Two qubits with XX coupling, and one mode with bond coupling

With Pauli matrices X, Y, Z and an untruncated oscillator a, in units of a's quantum,
H = Z₁ + Z₂ + 0.25X₁X₂ + a†a + 0.6X₁X₂(a + a†).
Bound the ground energy E from below, by sums of squares and by constraints on the ground state's moments.

Bounds are rounded outwards (lower ones down, upper ones up). Gaps and percentages come from the printed numbers, unless stated otherwise.

H is real and commutes with Z₁Z₂ and the relabelling (2 → 1, 1 → 2). A Ritz state with up to 6 quanta gives E ≤ −2.09721670, which is S ≈ 0.0817 below the uncoupled level at −2.01556. Dropping the square A†A with A = 0.6X₁X₂ + a leaves −0.36 + Z₁ + Z₂ + 0.25X₁X₂, so E ≥ −2.3756, a gap of 3.4 S.

Any other squares A†A may be dropped too, if what remains acts on the qubits alone. Letting A combine a, a† and qubit operators of the same symmetry gives −2.0997, closing 99% of that gap. No single further pair of terms, a symmetrized Pauli operator times a lowering and a raising operator, gains much.

Pruned and rounded, such a certificate is H = R + Σ Qᵢⱼvᵢ†vⱼ, with Q positive semidefinite and given by its lower triangle:
v = (Z₁ + Z₂, X₁X₂, i(X₁Y₂ + Y₁X₂), a, a†),
Q = [0.006; −0.06, 1.047; 0.031, −0.5, 0.244; 0.017, 0.369, −0.117, 0.94; −0.017, 0.231, −0.117, 0, 0.06].
Expanding reproduces H's terms with oscillators, here up to adjoints and relabelling:
X₁X₂a: 0.369 + 0.231 = 0.6
a†a: 0.94 + 0.06 = 1
Z₁a: 0.017 − 0.017 = 0
iX₁Y₂a: 0.117 − 0.117 = 0
What remains is R = −1.607 + 0.126X₁X₂ + 0.124Y₁Y₂ − 0.5Z₁Z₂, whose lowest eigenvalue gives E ≥ −2.109. This short version closes 96% of the first gap.

Allowing every A that is linear in the oscillator is the same as minimizing ⟨H⟩ over moments of degree 2 with all ⟨A†A⟩ ≥ 0, and gives −2.09733. An eigenstate also has ⟨[H, O]⟩ = 0, which that optimum violates. Of the most violated cases, these four gain most, with shares from unrounded bounds:
[H, X₁X₂a²] = −1.2a − 2X₁X₂a² + 2i(X₁Y₂a² + Y₁X₂a²) has the mean −0.0021. Imposed alone, it closes under 1% of what is left.
[H, Y₁Y₂a²] = 1.2Z₁Z₂a − 2i(X₁Y₂a² + Y₁X₂a²) − 2Y₁Y₂a² has the mean 0.0021. Imposed alone, it closes under 1% of what is left.
[H, Y₁Y₂a] = 0.6Z₁Z₂ − 2i(X₁Y₂a + Y₁X₂a) − Y₁Y₂a has the mean −0.0011. Imposed alone, it closes under 1% of what is left.
[H, X₁X₂a] = −0.6 − X₁X₂a + 2i(X₁Y₂a + Y₁X₂a) has the mean 0.0011. Imposed alone, it closes under 1% of what is left.
A ground state has ⟨O†[H, O]⟩ ≥ 0 as well, since O cannot lower its energy. One case limits the fourth moment:
O = a²: ⟨1.2X₁X₂a†²a + 2a†²a²⟩ ≤ 0.

In the table O runs over the products whose commutator fits the degree, and ⟨Oᵢ†[H, Oⱼ]⟩ is a positive matrix.
constraints | moments | lower bound | gap/S | time
degree 2: squares | 21 | −2.09733 | 0.0014 | 20 ms
and [H, O] | 21 | −2.097260 | 5.3e-4 | 20 ms
and O†[H, O] | 21 | −2.097260 | 5.3e-4 | 40 ms
degree 4: squares alone | 50 | −2.09733 | 0.0014 | 40 ms
and O†[H, O] for O = a² | 50 | −2.09721718 | 5.9e-6 | 30 ms
and [H, O] | 50 | −2.09721699 | 3.5e-6 | 30 ms
and O†[H, O] | 50 | −2.09721672* | 2.4e-7 | 0.1 s
*Proved, but the solver was too inaccurate to tell whether these constraints give more.
Squares of degree 4 alone gain nothing, as their quartic terms cannot cancel. The solver's residuals are bounded with the ground state's ‖aᵏψ‖ ≤ 0.6ᵏ, which follows from taking those powers for O. Maximizing ⟨H⟩ under the last row's constraints gives E ≤ −2.0972167 with no trial state.

With ⟨H⟩ held below the Ritz bound, the sixth row encloses these moments of the equal mixture of ground states:
moment | first row's optimum (uncertified) | proved
⟨Z₁⟩ | −0.955 | [−0.9556, −0.9555]
⟨X₁X₂⟩ | −0.164 | [−0.1638, −0.1637]
⟨X₁X₂a⟩ | −0.147 | [−0.1468, −0.1467]
⟨a²⟩ | 0.088 | [0.0880, 0.0881]
⟨a†a⟩ | 0.031 | [0.0309, 0.0310]